Hydrogen in a hard sphere with a trigonal field and an electric field

In atomic units and without spin, H = ½p² − 1/r + 0.0008(x³ − 3xy²) + 0.08z in the continuum ball r < 6, with ψ = 0 at its wall. Enclose E, the lowest level with L_z ≡ 0 mod 3 and even parity in y. Levels are counted within that sector.

Bounds are rounded outwards (lower ones and floors down, upper ones up). Gaps come from the printed numbers.

Split off U = 0.0008(x³ − 3xy²) + 0.08z, which is at least −0.1728 − 0.48 = −0.6528 in the ball. The rest separates, and local energies bound its first levels:
level | orbital (m) | at least | with U = −0.6528
1 | 1s | −0.4993 | −1.1521
2 | 2p (0) | −0.0556 | −0.7084
3 | 2s | 0.0127 | −0.6401
4 | 3d (0) | 0.1803 | −0.4725
5 | 4f (0) | 0.4215 | −0.2313
6 | 4f (3) | 0.4215 | −0.2313
7 | 3p (0) | 0.4215 | −0.2313
8 | 3s | 0.6317 | −0.0211

Try f = (6 − r)Y(0, 0), where Y(ℓ, m) are normalized spherical harmonics with Condon–Shortley signs, taken real and going as cos mφ.
  (x³ − 3xy²)Y(0, 0) = r³[−(2√70/35)Y(3, 3)], and ⟨r³⟩ = 270/7.
  zY(0, 0) = r[(√3/3)Y(1, 0)], and ⟨r⟩ = 3.
With ⟨½p²⟩ = 5/36 and ⟨1/r⟩ = 5/12, E ≤ 5/36 − 5/12 ≤ −0.2777, and the variance is 0.1072. Temple's bound E ≥ ⟨H⟩ − variance/(ρ − ⟨H⟩) needs a floor ρ under level 2 but above ⟨H⟩, and −0.7084 is too low.

To raise it, replace U by sU − 0.6528(1 − s), so that every level rises with s. A floor ρ for one level then stays valid at larger s. There, each negative root of (H − ρ)v = μ(H − ρ)²v in a basis gives a floor ρ + 1/μ for one of the levels below (Lehmann). With 225 polynomials, and each s chosen beforehand from their Ritz values:
s | floor used | new floors, from level 1 | seconds, given the matrices
0.3 | −0.0211 for level 8 | −0.9575, −0.5351, −0.4301, −0.2810, −0.0426, −0.0396, −0.0352 | 0.02
0.65 | −0.0426 for level 5 | −0.7335, −0.3598, −0.1810, −0.0657 | 0.01
0.8 | −0.0657 for level 4 | −0.6386, −0.2882, −0.0800 | 0.01
1 | −0.0800 for level 3 | −0.5134, −0.1946 | 0.01
With ρ = −0.1946 as the floor for level 2, the single function f gives about −0.27778 − 0.1072/0.08318, so E ≥ −1.6. Four orthogonal functions, each normalized, do better:
function | row of H | row of H² | coefficient
(6 − r)Y(0, 0) | −0.2778, 0.2205, 0.1481, 0 | 0.1844, −0.1074, −0.0216, 0.0454 | 10
(6 − r)(r − 3)Y(0, 0) | 0.2205, 0, 0.0980, 0.1265 | −0.1074, 0.3182, 0.0626, 0.1286 | −1
r(6 − r)Y(1, 0) | 0.1481, 0.0980, 0, 0.1721 | −0.0216, 0.0626, 0.1011, 0.1944 | −6
r(6 − r)(r − 15/4)Y(1, 0) | 0, 0.1265, 0.1721, 0.5333 | 0.0454, 0.1286, 0.1944, 0.8365 | 1
That mixture has ⟨H⟩ ≈ −50.5709/138 ≈ −0.3665, ⟨H²⟩ ≈ 27.0435/138 ≈ 0.1960 and variance 0.0617, so −0.73 ≤ E ≤ −0.36.

Lehmann's lower bound is Temple's for the best mixture. Here it and Ritz's upper bound use polynomials in r, x, y and z that vanish at the wall, and Δ ≈ 0.319 is the distance to level 2.
degree | functions | Lehmann from −0.1946 | Ritz | gap/Δ | seconds, given the matrices
1 | 1 | −1.6 | −0.2 | 4.4 | 0.002
2 | 3 | −0.80 | −0.41 | 1.2 | 0.003
3 | 6 | −0.66 | −0.48 | 0.56 | 0.003
4 | 11 | −0.557 | −0.509 | 0.15 | 0.003
5 | 18 | −0.5208 | −0.5129 | 0.025 | 0.003
7 | 39 | −0.513406 | −0.513348 | 1.8e-4 | 0.004
9 | 72 | −0.51334955 | −0.51334941 | 4.4e-7 | 0.005
The first floor, −0.7084, is below E itself.

The best function has ⟨x³ − 3xy²⟩ ≈ −0.101 (f has 0) and ⟨z⟩ ≈ −0.380 (f has 0), and its largest weights are 0.96605 on Y(0, 0), 0.03273 on Y(1, 0), 0.00114 on Y(2, 0), 4.1e-5 on Y(3, 3) and 3.1e-5 on Y(3, 0) (uncertified).

Scaling the applied fields:
factor | steps in s | level 2's floor before | after | lower | upper
0.1 | 1 | −0.1209 | −0.0616 | −0.499408 | −0.499407
0.3 | 2 | −0.2515 | −0.0781 | −0.500457 | −0.500456
0.7 | 3 | −0.5126 | −0.1399 | −0.505895 | −0.505894
1 | 4 | −0.7084 | −0.1946 | −0.513350 | −0.513349
1.3 | 6 | −0.9043 | −0.2526 | −0.524560 | −0.524559